Sharing out the kinetic energy in H₆⁵⁺ as a piece of the body-centred cubic lattice

Nuclei 1–6, each of charge 1, are fixed at (0,0,1), (1,1,0), (2,0,1), (2,2,1), (3,1,0) and (4,2,1), in units of 1.5/√3. An electron in ℝ³, at distances r₁, …, r₆ from them, has H = −½Δ − 1/r₁ − … − 1/r₆ in atomic units. How well do fragments of fewer than 6 nuclei bound its ground energy E from below?

Bounds are rounded outwards (lower ones down, upper ones up). Gaps, and the percentages of them closed, come from the printed bounds.

The point group C₂ makes the sites within {1,6}, {2,5} and {3,4} equivalent. The distances are
site | to 1 | to 2 | to 3 | to 4 | to 5 | to 6
1 | 0 | 1.5 | 1.73 | 2.45 | 2.87 | 3.87
2 | 1.5 | 0 | 1.5 | 1.5 | 1.73 | 2.87
3 | 1.73 | 1.5 | 0 | 1.73 | 1.5 | 2.45

If H is an average of Hamiltonians with charges on fewer sites, E is at least the average of their ground energies, since H's ground state is a trial state for each of these fragments. If each fragment's weight is shared among its images under C₂, it's enough to match the total charges 2 on {1,6}, 2 on {2,5} and 2 on {3,4}. Single atoms do best with charge 6 each and the weights 1/3, 1/3 and 1/3, which gives E ≥ −18. For more sites, a search with linear programs picks weights, and charges in steps of 0.5. Beyond pairs it skips some sets of sites, favouring the most spread out. Pairs are certified in spheroidal coordinates, larger fragments by Birman–Schwinger.

With nearest-neighbour pairs:
−½Δ − 4/r₁ − 2/r₂ (sites 1.5 apart) ≥ −9.342, weight 1/2
−½Δ − 2/r₂ − 4/r₃ (sites 1.5 apart) ≥ −9.342, weight 1/2
The charges add up: (1/2)(4) = 2 on {1,6}; (1/2)(2) + (1/2)(2) = 2 on {2,5}; (1/2)(4) = 2 on {3,4}. So E ≥ −(1/2)(9.342) − (1/2)(9.342) ≥ −9.342.

With all pairs:
−½Δ − 3/r₁ − 3/r₅ (sites 2.87 apart) ≥ −5.559, weight 2/3
−½Δ − 3/r₃ − 3/r₄ (sites 1.73 apart) ≥ −6.425, weight 1/3
The charges add up: (2/3)(3) = 2 on {1,6}; (2/3)(3) = 2 on {2,5}; (1/3)(6) = 2 on {3,4}. So E ≥ −(2/3)(5.559) − (1/3)(6.425) ≥ −5.848.

With triples:
−½Δ − 2/r₁ − 2/r₄ − 2/r₅ (sites 2.45, 2.87, 1.5 apart) ≥ −4.438, weight 1
Its images average to H, so E ≥ −4.438.

With quadruples:
−½Δ − 1.5/r₁ − 1/r₂ − 1/r₄ − 1.5/r₅ (sites 1.5, 2.45, 2.87, 1.5, 1.73, 1.5 apart) ≥ −3.235, weight 2/7
−½Δ − 1.5/r₁ − 1.5/r₂ − 1.5/r₅ − 1.5/r₆ (sites 1.5, 2.87, 3.87, 1.73, 2.87, 1.5 apart) ≥ −3.752, weight 1/7
−½Δ − 2/r₁ − 1.5/r₃ − 1.5/r₄ − 1.5/r₅ (sites 1.73, 2.45, 2.87, 1.73, 1.5, 1.5 apart) ≥ −4.495, weight 4/7
The charges add up: (2/7)(1.5) + (1/7)(3) + (4/7)(2) = 2 on {1,6}; (2/7)(2.5) + (1/7)(3) + (4/7)(1.5) = 2 on {2,5}; (2/7)(1) + (4/7)(3) = 2 on {3,4}. So E ≥ −(2/7)(3.235) − (1/7)(3.752) − (4/7)(4.495) ≥ −4.029.

All 6 nuclei together, with 10 Sturmian shells each, give −3.7891 ≤ E ≤ −3.7824 in 1.8 s. Gaps are measured from −3.7824.
fragments | site sets tried | lower | gap/(−E) | previous gap closed | added time
atoms | 3 | −18 | 376% | – | –
nearest-neighbour pairs | 2 | −9.342 | 147% | 61% | 0.3 s
all pairs | 8 | −5.848 | 55% | 63% | 0.3 s
triples | 7 | −4.438 | 17% | 68% | 8.0 s
quadruples | 8 | −4.029 | 6.5% | 62% | 20 s

By weight, the chosen pairs are 2.49 apart, against 2.03 over all 15 pairs. Searching again without one pair and its equivalents takes −5.848 to −5.985 for {1,5} and −5.985 for {3,4}. The pair bound lets each fragment choose its own state, with these uncertified moments:
state | ⟨−½Δ⟩ | ⟨1/r⟩ at 1,6 | ⟨1/r⟩ at 2,5 | ⟨1/r⟩ at 3,4
{1,5}, charges 3, 3 | 4.42 | 1.66 | 1.66 | –
{3,4}, charges 3, 3 | 4.00 | – | – | 1.74
all 6 | 0.91 | 0.531 | 0.905 | 0.914
On average they pay 4.28 of kinetic energy for 10.1 of attraction, where the real state pays 0.91 for 4.7.

The nuclei repel by at least 8.080, so the −5.848 from all pairs, unlike the atoms' bound, puts this geometry above −0.5, the energy of hydrogen and 5 distant bare nuclei.